Sum-rule bounds on the π polarizability of FCHO

CHFO is the planar all-trans zigzag F–CH–O, numbered 1 to 3 in that order. Its chain bonds lie in the yz plane at ±30° to +y, with the even atoms towards +z, and all its angles are 120°. It has F1–C2 = 1.33, C2–O3 = 1.19 and C–H = 1.09 Å. Ĥ is the Coulomb Hamiltonian of 4 π electrons (20 more are frozen) in 3 orbitals: π₁² π₂² of Hartree–Fock (RHF) in cc-pVDZ, and the virtual π combination closest to the STO-3G space. Its rounded integrals define a finite-basis problem, not the continuum one. Energies are in Eh, with totals counted from E(RHF) = −212.758 Eh. The Fock levels are π₁ −0.729 (79% on F1), π₂ −0.540 (62% on O3) and π₃ 0.224 (62% on C2). Percentages are uncertified weights of orbitals on atoms and, below, of vectors in excitations i → a of the RHF determinant (only the largest are listed).

ψ is the lowest of 6 ¹A′ states (in Cs). An excited state n, at ω above it, has strength s = |⟨n|Y|ψ⟩|², where Y sums the electrons' coordinates. Bound α_yy = 2Σs/ω, and likewise α_zz, in atomic units, from the sums m_k = Σsωᵏ, which are expectation values in ψ, and a sharp floor under ω. Bounds are rounded outwards. Widths are taken from the printed bounds; other table entries, intermediate steps and diagnostics use unrounded values.

Y takes ψ into 5 excited ¹A′ states, as 93% π₂ → π₃. The lowest (89% π₂ → π₃) has ω ≥ Δ = 0.513. Both ψ and Δ come from an untimed diagonalization, and are then verified. The sums are m₀ = 1.46030, m₁ = 0.759447, m₂ = 0.399064 and m₃ = 0.213758. Putting every ω at Δ gives Unsöld's α_yy ≤ 2m₀/Δ = 2.9206/0.513 ≈ 5.70. The mean is a₁ = m₁/m₀ = 0.52006, so by convexity α_yy ≥ 2.9206/0.52006 ≈ 5.615. With the variance b₁² = m₂/m₀ − a₁² ≈ 0.00281, the worst case is a 2×2 matrix with elements a₁, b₁ and a* that has one level at Δ. That needs a* = 0.513 + 0.00281/(0.52006 − 0.513) ≈ 0.9110, so α_yy ≤ 2.9206/(0.52006 − 0.00281/0.9110) ≈ 5.650. From m₃ the true element is a₂ ≈ 0.9953, and 2.9206/(0.52006 − 0.00281/0.9953) > 5.64653 is a lower bound again. In general the sums through m_2k fix k Lanczos steps, and α_yy = 2m₀/(a₁ − b₁²/(a₂ − b₂²/…)). As the derivatives of 1/ω alternate in sign, this is too low when cut off after a_k (Gauss), and too high when closed by the a* that puts a pole at Δ (Radau):
k | a_k | b_k | a* | α_yy ≥ | ≤ | width/middle
1 | 0.5201 | 0.05302 | 0.9110 | 5.615 | 5.650 | 0.62%
2 | 0.9953 | 0.1291 | 0.7108 | 5.64653 | 5.64729 | 0.013%
3 | 1.457 | 0.6160 | 1.022 | 5.64689 | 5.64703 | 0.0025%

The 3 steps take 0.2 ms. At k = 2, Gauss puts the rounded strengths 1.443 at 0.514 and 0.018 at 1.001, and Radau 1.424 at 0.513, 0.023 at 0.663 and 0.013 at 1.050. The uncertified spectrum's main lines are 1.43 at 0.514 (89% π₂ → π₃), 0.00966 at 0.650 (91% π₁ → π₃) and 0.0121 at 0.976 (77% π₂² → π₃²). Radau's pole at Δ gives 98% of its bound, and the real level 99% of α_yy. The upper side has 38% of the unrounded slack. The oscillator strengths sum to 2m₁ = 1.52, against 4 active electrons.

Z takes ψ into 5 excited ¹A′ states, as 49% π₂ → π₃ and 48% π₁ → π₃. The lowest (89% π₂ → π₃) has ω ≥ Δ = 0.513. Here m₀ = 0.4339, so α_zz ≤ 0.8677/0.513 ≈ 1.70, and then:
k | a_k | b_k | a* | α_zz ≥ | ≤ | width/middle
1 | 0.6061 | 0.09906 | 0.6184 | 1.431 | 1.471 | 2.8%
2 | 0.8236 | 0.3200 | 1.012 | 1.4602 | 1.4644 | 0.29%
3 | 1.474 | 0.5763 | 1.232 | 1.46293 | 1.46361 | 0.046%

By each table's last row, the difference α_yy − α_zz lies in [4.18328, 4.18410], and its sign is settled at k = 1. At a frequency ν < 0.513, 2/ω becomes 1/(ω − ν) + 1/(ω + ν). At k = 3, the ν² coefficient of α_yy lies in [21.2664, 21.2722], and α_yy(ν) in:
ν | k = 1 | k = 2 | k = 3
0.15 | [6.125, 6.174] | [6.1692, 6.1707] | [6.16987, 6.17018]
0.31 | [8.71, 8.88] | [8.8540, 8.8633] | [8.8571, 8.8600]
0.46 | [25.8, 28.7] | [28.13, 28.51] | [28.21, 28.42]

Changing C2–O3 from 1.19 Å, with new orbitals:
C2–O3 | Δ | m₀ | a₁ | b₁ | α_yy at k = 1 | at k = 3
1.00 Å | 0.651 | 1.195 | 0.6698 | 0.0545 | [3.567, 3.587] | [3.58417, 3.58424]
1.30 Å | 0.437 | 1.614 | 0.4524 | 0.0684 | [7.13, 7.24] | [7.22593, 7.22676]
1.40 Å | 0.373 | 1.769 | 0.3968 | 0.0836 | [8.91, 9.16] | [9.1417, 9.1438]

So α_yy rises at each step from 1.00 Å to 1.40 Å.